Charge transfer with four strictly correlated electrons on 10 sites of a triangular lattice

A finite lattice model has four electrons, at most one per site. Along two unit vectors at 60°, the sites are A (2,0), B (3,0), C (4,0), D (2,1), E (3,1), F (1,2), G (2,2), H (0,3), J (2,3), K (1,4):

   A B C
    D E
   F G
  H   J
     K

The Coulomb pair energy 100/r is rounded to w = 100, 58, 50, 38, 33, 29, 28 at squared distances r² = 1, 3, 4, 7, 9, 12, 13. For 0 ≤ x ≤ 0.8 the mean occupations are ρ = A 0.3, B 0.4, C 0.8 − x, D x, E x, F 0.6, G 0.5, H 0.4, J 0.8 − x, K 0.2. A plan is a mixture of configurations (lists of occupied sites) with these means, and V(x) is the least mean repulsion of any plan.

The pair energies are
    B   C   D   E   F   G   H   J   K
A 100  50 100  58  58  50  38  33  28
B     100 100 100  50  58  33  38  29
C          58 100  38  50  28  38  28
D             100 100 100  50  50  38
E                  58 100  38  58  38
F                     100 100  58  50
G                          58 100  58
H                              50  58
J                                 100

Lower bounds. For a potential u on the sites, let c be the least of repulsion minus summed u over the 210 configurations. Averaging over a plan gives V(x) ≥ c + Σ u_i ρ_i(x), a line of slope u_D + u_E − u_C − u_J. Each u below is optimal at the stated x, and a configuration that attains c is in brackets.
1. At x = 0, u = (0, 47, 34, 43, 73, 78, 93, 34, 50, 6) has c = 275 − 162 = 113 (ACFJ) and Σuρ = 194.1 + 32x, so V ≥ 307.1 + 32x.
2. At x = 0.8, u = (87, 124, 69, 196, 171, 149, 149, 62, 40, 0) has c = 384 − 516 = −132 (ADEH) and Σuρ = 351.6 + 258x, so V ≥ 219.6 + 258x.
3. Lines 1 and 2 cross at x ≈ 0.39, where u = (52, 91, 40, 122, 91, 112, 111, 40, 37, 0) has c = 346 − 315 = 31 (ACFG) and Σuρ = 252.3 + 136x, so V ≥ 283.3 + 136x.
4. Lines 1 and 3 cross at x ≈ 0.23, where u = (18, 57, 36, 85, 84, 80, 126, 12, 59, 0) has c = 275 − 193 = 82 (ACFJ) and Σuρ = 220 + 74x, so V ≥ 302 + 74x.
5. Lines 2 and 3 cross at x ≈ 0.52, where u = (85, 124, 69, 183, 149, 152, 138, 54, 37, 0) has c = 424 − 524 = −100 (AEFG) and Σuρ = 341.7 + 226x, so V ≥ 241.7 + 226x.
6. Lines 1 and 4 cross at x ≈ 0.12, where u = (17, 64, 43, 83, 83, 79, 125, 12, 59, 0) has c = 275 − 198 = 77 (ACFJ) and Σuρ = 227 + 64x, so V ≥ 304 + 64x.
7. Lines 3 and 4 cross at x ≈ 0.30, where u = (44, 83, 36, 114, 87, 112, 107, 44, 37, 0) has c = 274 − 231 = 43 (ACGH) and Σuρ = 243.1 + 128x, so V ≥ 286.1 + 128x.
8. Lines 3 and 5 cross at x ≈ 0.46, where u = (56, 95, 40, 152, 118, 135, 138, 37, 37, 0) has c = 346 − 369 = −23 (ACFG) and Σuρ = 281.2 + 193x, so V ≥ 258.2 + 193x.
9. Lines 2 and 5 cross at x ≈ 0.69, where u = (85, 124, 69, 183, 160, 141, 138, 54, 37, 0) has c = 424 − 524 = −100 (AEFG) and Σuρ = 335.1 + 237x, so V ≥ 235.1 + 237x.
10. Lines 1 and 6 cross at x ≈ 0.10, where u = (0, 47, 34, 44, 74, 60, 94, 15, 50, 5) has c = 275 − 144 = 131 (ACFJ) and Σuρ = 176 + 34x, so V ≥ 307 + 34x.
11. Lines 4 and 7 cross at x ≈ 0.29, where u = (18, 57, 36, 88, 87, 86, 129, 18, 59, 0) has c = 274 − 201 = 73 (ACGH) and Σuρ = 227.5 + 80x, so V ≥ 300.5 + 80x.
12. Lines 3 and 8 cross at x ≈ 0.44, where u = (56, 95, 40, 129, 95, 112, 115, 37, 37, 0) has c = 346 − 323 = 23 (ACFG) and Σuρ = 255.9 + 147x, so V ≥ 278.9 + 147x.
13. Lines 2 and 9 cross at x ≈ 0.74, where u = (87, 124, 69, 188, 163, 146, 141, 59, 40, 0) has c = 384 − 497 = −113 (ADEH) and Σuρ = 344.6 + 242x, so V ≥ 231.6 + 242x.

Upper bounds. At both ends, and wherever the highest line changes, a plan attains it:
x = 0: 0.3 ACFJ + 0.2 BCFJ + 0.2 BGHJ + 0.1 CFGK + 0.1 CGHJ + 0.1 CGHK costs 0.3·275 + 0.2·322 + 0.2·337 + 0.1·324 + 0.1·324 + 0.1·280 = 307.1.
Lines 1 and 10, x = 0.1/2 = 0.05: 0.25 ACFJ + 0.2 BGHJ + 0.2 CFGK + 0.15 BCFJ + 0.05 ACGH + 0.05 BEHJ + 0.05 CDHJ + 0.05 CGHJ costs 0.25·275 + 0.2·337 + 0.2·324 + 0.15·322 + 0.05·274 + 0.05·317 + 0.05·274 + 0.05·324 = 308.7.
Lines 10 and 6, x = 3/30 = 0.1: 0.2 ACFJ + 0.2 BGHJ + 0.2 CFGK + 0.1 ACGH + 0.1 BCFJ + 0.1 BEFJ + 0.1 CDHJ costs 0.2·275 + 0.2·337 + 0.2·324 + 0.1·274 + 0.1·322 + 0.1·362 + 0.1·274 = 310.4.
Lines 6 and 4, x = 2/10 = 0.2: 0.2 ACGH + 0.2 BEFJ + 0.2 CDHJ + 0.1 ACFJ + 0.1 BFGJ + 0.1 BFGK + 0.1 CFGK costs 0.2·274 + 0.2·362 + 0.2·274 + 0.1·275 + 0.1·404 + 0.1·345 + 0.1·324 = 316.8.
Lines 4 and 11, x = 1.5/6 = 0.25: 0.25 ACGH + 0.2 BEFJ + 0.15 BFGK + 0.15 CDHJ + 0.1 CDFJ + 0.05 AEFJ + 0.05 BFGJ + 0.05 CFGK costs 0.25·274 + 0.2·362 + 0.15·345 + 0.15·274 + 0.1·342 + 0.05·323 + 0.05·404 + 0.05·324 = 320.5.
Lines 11 and 7, x = 14.4/48 = 0.3: 0.2 ACGH + 0.2 BEFJ + 0.2 BFGK + 0.1 AEFJ + 0.1 CDFJ + 0.1 CDGH + 0.1 CDHJ costs 0.2·274 + 0.2·362 + 0.2·345 + 0.1·323 + 0.1·342 + 0.1·344 + 0.1·274 = 324.5.
Lines 7 and 3, x = 2.8/8 = 0.35: 0.2 CDGH + 0.15 ACGH + 0.15 AEFJ + 0.15 BEFJ + 0.15 BFGK + 0.1 CDFJ + 0.05 BDHJ + 0.05 BEFK costs 0.2·344 + 0.15·274 + 0.15·323 + 0.15·362 + 0.15·345 + 0.1·342 + 0.05·321 + 0.05·325 = 330.9.
Lines 3 and 12, x = 4.4/11 = 0.4: 0.3 CDGH + 0.2 AEFJ + 0.1 ACFG + 0.1 BDHJ + 0.1 BEFJ + 0.1 BEFK + 0.1 BFGK costs 0.3·344 + 0.2·323 + 0.1·346 + 0.1·321 + 0.1·362 + 0.1·325 + 0.1·345 = 337.7.
Lines 12 and 8, x = 20.7/46 = 0.45: 0.3 CDGH + 0.25 AEFJ + 0.15 BEFK + 0.1 BDGH + 0.05 ACFG + 0.05 BDFJ + 0.05 BEFJ + 0.05 BFGK costs 0.3·344 + 0.25·323 + 0.15·325 + 0.1·399 + 0.05·346 + 0.05·396 + 0.05·362 + 0.05·345 = 345.05.
Lines 8 and 5, x = 16.5/33 = 0.5: 0.3 CDGH + 0.2 AEFJ + 0.2 BEFK + 0.1 AEFG + 0.1 BDFJ + 0.1 BDGH costs 0.3·344 + 0.2·323 + 0.2·325 + 0.1·424 + 0.1·396 + 0.1·399 = 354.7.
Lines 5 and 9, x = 6.6/11 = 0.6: 0.2 AEFJ + 0.2 BDGH + 0.2 CDGH + 0.1 AEFG + 0.1 BDEF + 0.1 BEFK + 0.1 DEFK costs 0.2·323 + 0.2·399 + 0.2·344 + 0.1·424 + 0.1·508 + 0.1·325 + 0.1·384 = 377.3.
Lines 9 and 13, x = 3.5/5 = 0.7: 0.2 AEFG + 0.2 BDGH + 0.2 DEFK + 0.1 AEFJ + 0.1 BDEF + 0.1 BDEH + 0.1 CDGH costs 0.2·424 + 0.2·399 + 0.2·384 + 0.1·323 + 0.1·508 + 0.1·421 + 0.1·344 = 401.
Lines 13 and 2, x = 12/16 = 0.75: 0.25 AEFG + 0.2 BDGH + 0.2 DEFK + 0.1 BDEF + 0.1 BDEH + 0.05 ADEH + 0.05 CDGH + 0.05 DEFJ costs 0.25·424 + 0.2·399 + 0.2·384 + 0.1·508 + 0.1·421 + 0.05·384 + 0.05·344 + 0.05·424 = 413.1.
x = 0.8: 0.2 AEFG + 0.2 BDEF + 0.2 BDGH + 0.2 DEFK + 0.1 ADEH + 0.1 DEGH costs 0.2·424 + 0.2·508 + 0.2·399 + 0.2·384 + 0.1·384 + 0.1·446 = 426.
Mixing neighbouring plans attains it in between, so V is exact throughout. Its greatest sag below its end-to-end chord is 28.93, and relative to that the largest gap was 57% with 2 lines, 19% with 3 or 4, 4.3% with 5 to 7, 3.4% with 8, 1.5% with 9 to 11 and 0.66% with 12.

At a kink two potentials are optimal, so their difference stops a combination of counts n from fluctuating:
x | slope | in every optimal plan
0.05 | 32 → 34 | n(DEG) − n(K) − 18n(F) − 19n(H) = −18
0.1 | 34 → 64 | 15n(D) + 11n(G) + 5n(F) + 4n(AB) − 6n(H) − 7n(K) = 9, and also n(ABDK) = 1
0.2 | 64 → 74 | n(D) − n(HJK) − 8n(BC) = −9, and also n(BC) = 1
0.25 | 74 → 80 | 2n(FH) + n(DEG) = 3
0.3 | 80 → 128 | 24n(GJ) + 13n(CEK) = 37
0.35 | 128 → 136 | 2n(ABD) + n(CEG) − n(H) = 3
0.4 | 136 → 147 | 7n(D) + 4n(ABEG) − 3n(H) = 8, and also n(DF) = 1
0.45 | 147 → 193 | n(DEFG) = 2
0.5 | 193 → 226 | 31n(DE) + 29n(ABC) + 17n(FH) = 77, and also n(DE) = 1
0.6 | 226 → 237 | n(E) − n(F) = 0
0.7 | 237 → 242 | 5n(DFH) + 3n(EGJ) + 2n(A) = 13, and also n(ABCK) = 1
0.75 | 242 → 258 | 8n(DEG) + 3n(FH) = 19
For any bias b between 80 and 128, V(x) − bx is least at x = 0.3.